Order of two Bloch levels at k = (1/2, 1/2, 0) in a base-centred orthorhombic lattice with space group Cmmm

A particle in the infinite continuum has H = −∇² + V, with

V = 0.4 C₁ + 0.4 C₂
C₁ = cos z
C₂ = cos x cos y cos z

The coordinates are the phases bᵢ·r of the conventional cell's reciprocal basis, so ∇² = ∂x² + 1.5∂y² + 0.5∂z², with energies in units of ħ²b₁²/2m. Reciprocal vectors G = (h, j, l) have integer entries with h + j even, and |G|² = h² + 1.5j² + 0.5l².

At Bloch vector k = (1/2, 1/2, 0), sector A is even under (x, y, z) → (x, y, −z), and odd under (−x, −y, −z). Sector B is even under (−x, −y, −z) and (x, y, −z). Bound their lowest levels, E_A and E_B, and Δ = E_B − E_A.

Bounds are rounded outwards (lower ones down, upper ones up). Percentages, and bounds on Δ for this V, come from the printed numbers.

Term by term, V ≥ v = −(0.4×1 + 0.4×1) = −0.8.

Sector A has symmetrized waves of kinetic energy 0.625, 1.125, 2.625, …, of which twelve are needed.

function | kinetic energy t | mean square
f₁ = sin(x/2 + y/2) | 0.625 | 1/2
f₂ = sin(x/2 + y/2) cos z | 1.125 | 1/4
f₃ = sin(3x/2 − y/2) | 2.625 | 1/2
f₄ = sin(x/2 + y/2) cos 2z | 2.625 | 1/4
f₅ = sin(3x/2 − y/2) cos z | 3.125 | 1/4
f₆ = sin(x/2 − 3y/2) | 3.625 | 1/2
f₇ = sin(x/2 − 3y/2) cos z | 4.125 | 1/4
f₈ = sin(3x/2 − y/2) cos 2z | 4.625 | 1/4
f₉ = sin(3x/2 + 3y/2) | 5.625 | 1/2
f₁₀ = sin(x/2 − 3y/2) cos 2z | 5.625 | 1/4
f₁₁ = sin(3x/2 + 3y/2) cos z | 6.125 | 1/4
f₁₂ = sin(3x/2 + 3y/2) cos 2z | 7.625 | 1/4

C₁f₁ = f₂
C₂f₁ = −(1/4) f₂ + (1/4) f₅ − (1/4) f₇ + (1/4) f₁₁
Vf₁ = 0.3 f₂ + 0.1 f₅ − 0.1 f₇ + 0.1 f₁₁
C₁f₂ = (1/2) f₁ + (1/2) f₄
C₂f₂ = −(1/8) f₁ + (1/8) f₃ − (1/8) f₄ − (1/8) f₆ + (1/8) f₈ + (1/8) f₉ − (1/8) f₁₀ + (1/8) f₁₂
Vf₂ = 0.15 f₁ + 0.05 f₃ + 0.15 f₄ − 0.05 f₆ + 0.05 f₈ + 0.05 f₉ − 0.05 f₁₀ + 0.05 f₁₂

So f₁ has energy θ = 0.625, and squared couplings (after normalization) w₂ = 0.3²/2 = 0.045, w₅ = 0.1²/2 = 0.005, w₇ = 0.1²/2 = 0.005 and w₁₁ = 0.1²/2 = 0.005. Orthogonal to f₁ and f₂, H ≥ t + v ≥ 2.625 − 0.8 = 1.825. So E = 0.538 is a lower bound if the Schur complement of H − E on f₁ and f₂ is nonnegative. Each other function lowers that by at most the product of its couplings over t + v − E, which leaves 1/2 × [[a, b], [b, c]], with
a = 0.087 − 0.005/1.787 − 0.005/2.787 − 0.005/4.787 ≥ 0.0813
c = 0.2935 − 0.01375/1.287 − 0.0025/2.287 − 0.00125/3.287 − 0.00375/4.287 − 0.00125/6.287 ≥ 0.2802
b = 0.15
As a > 0 and ac ≥ b², E_A ≥ 0.538. From above, f₁ + u f₂ has energy (0.625 + 0.3 u + 0.5625 u²)/(1 + 0.5 u²), and u = −0.52 gives E_A ≤ 0.548.

Sector B starts at t = 0.625, 1.125, 2.625, …, of which twelve are needed.

function | t | mean square
g₁ = cos(x/2 + y/2) | 0.625 | 1/2
g₂ = cos(x/2 + y/2) cos z | 1.125 | 1/4
g₃ = cos(3x/2 − y/2) | 2.625 | 1/2
g₄ = cos(x/2 + y/2) cos 2z | 2.625 | 1/4
g₅ = cos(3x/2 − y/2) cos z | 3.125 | 1/4
g₆ = cos(x/2 − 3y/2) | 3.625 | 1/2
g₇ = cos(x/2 − 3y/2) cos z | 4.125 | 1/4
g₈ = cos(3x/2 − y/2) cos 2z | 4.625 | 1/4
g₉ = cos(3x/2 + 3y/2) | 5.625 | 1/2
g₁₀ = cos(x/2 − 3y/2) cos 2z | 5.625 | 1/4
g₁₁ = cos(3x/2 + 3y/2) cos z | 6.125 | 1/4
g₁₂ = cos(3x/2 + 3y/2) cos 2z | 7.625 | 1/4

C₁g₁ = g₂
C₂g₁ = (1/4) g₂ + (1/4) g₅ + (1/4) g₇ + (1/4) g₁₁
Vg₁ = 0.5 g₂ + 0.1 g₅ + 0.1 g₇ + 0.1 g₁₁
C₁g₂ = (1/2) g₁ + (1/2) g₄
C₂g₂ = (1/8) g₁ + (1/8) g₃ + (1/8) g₄ + (1/8) g₆ + (1/8) g₈ + (1/8) g₉ + (1/8) g₁₀ + (1/8) g₁₂
Vg₂ = 0.25 g₁ + 0.05 g₃ + 0.25 g₄ + 0.05 g₆ + 0.05 g₈ + 0.05 g₉ + 0.05 g₁₀ + 0.05 g₁₂

Here θ = 0.625, and w₂ = 0.5²/2 = 0.125, w₅ = 0.1²/2 = 0.005, w₇ = 0.1²/2 = 0.005 and w₁₁ = 0.1²/2 = 0.005. Keeping g₁ and g₂, with E = 0.426 below 2.625 − 0.8:
a = 0.199 − 0.005/1.899 − 0.005/2.899 − 0.005/4.899 ≥ 0.1936
c = 0.3495 − 0.03375/1.399 − 0.0025/2.399 − 0.00125/3.399 − 0.00375/4.399 − 0.00125/6.399 ≥ 0.3229
b = 0.25
As a > 0 and ac ≥ b², E_B ≥ 0.426. From above, g₁ + u g₂ has energy (0.625 + 0.5 u + 0.5625 u²)/(1 + 0.5 u²), and u = −0.73 gives E_B ≤ 0.442.

So far −0.122 ≤ Δ ≤ −0.096, which already puts B lower. Now let P project on a sector's n functions of least kinetic energy, listed above or not. Ritz's upper bound ignores the rest. Schur's lower bound keeps the couplings to them, but lowers V to −0.8 among them. Aronszajn's lowers W = V + 0.8 ≥ 0 to WP(PWP)⁻¹PW, and also bounds the second level, which Temple's inequality needs.

sector | n | Ritz (upper) | Schur | Aronszajn | Temple | (upper − best lower)/splitting | time
A | 1 | 0.63 | 0.21 | 0.25 | 0.11 | 344% | 4 ms
A | 4 | 0.5456 | 0.5394 | 0.5396 | 0.5200 | 5.4% | 4 ms
A | 9 | 0.5420 | 0.5407 | 0.5407 | 0.5327 | 1.2% | 4 ms
A | 21 | 0.5408321 | 0.5408302 | 0.5408303 | 0.5408042 | 0.0016% | 7 ms
B | 1 | 0.63 | 0.08 | 0.19 | 0.12 | 398% | 5 ms
B | 4 | 0.4353 | 0.4291 | 0.4294 | 0.4141 | 5.3% | 5 ms
B | 9 | 0.4316 | 0.4301 | 0.4301 | 0.4233 | 1.4% | 5 ms
B | 21 | 0.4302621 | 0.4302588 | 0.4302588 | 0.4302253 | 0.0030% | 6 ms
B | 47 | 0.43025905 | 0.43025901 | 0.43025902 | 0.43025852 | 2.7×10⁻⁵% | 10 ms

Hence −0.11057308 ≤ Δ ≤ −0.11057125, and B is lower. Among all the levels at this k (uncertified), E_A is band 2 and E_B is band 1.

First-order perturbation theory gives Δ = 0, missing the splitting. Second order gives 0.625 − 0.045/0.5 − 0.005/2.5 − 0.005/3.5 − 0.005/5.5 ≈ 0.5307 for A, which is provably too low, by about 9.2% of |Δ|. For B it gives 0.625 − 0.125/0.5 − 0.005/2.5 − 0.005/3.5 − 0.005/5.5 ≈ 0.3707, which is provably too low, by about 54% of |Δ|.

By Hellmann–Feynman, ⟨C⟩ is a level's slope in that term's amplitude. Every term has mean 0 in f₁ and g₁. The means in the converged states are uncertified.

term | mean in state A | in state B
C₁ | −0.47 | −0.61
C₂ | 0.09 | −0.18

Removing any one term leaves a proved |Δ| ≤ 0.000001.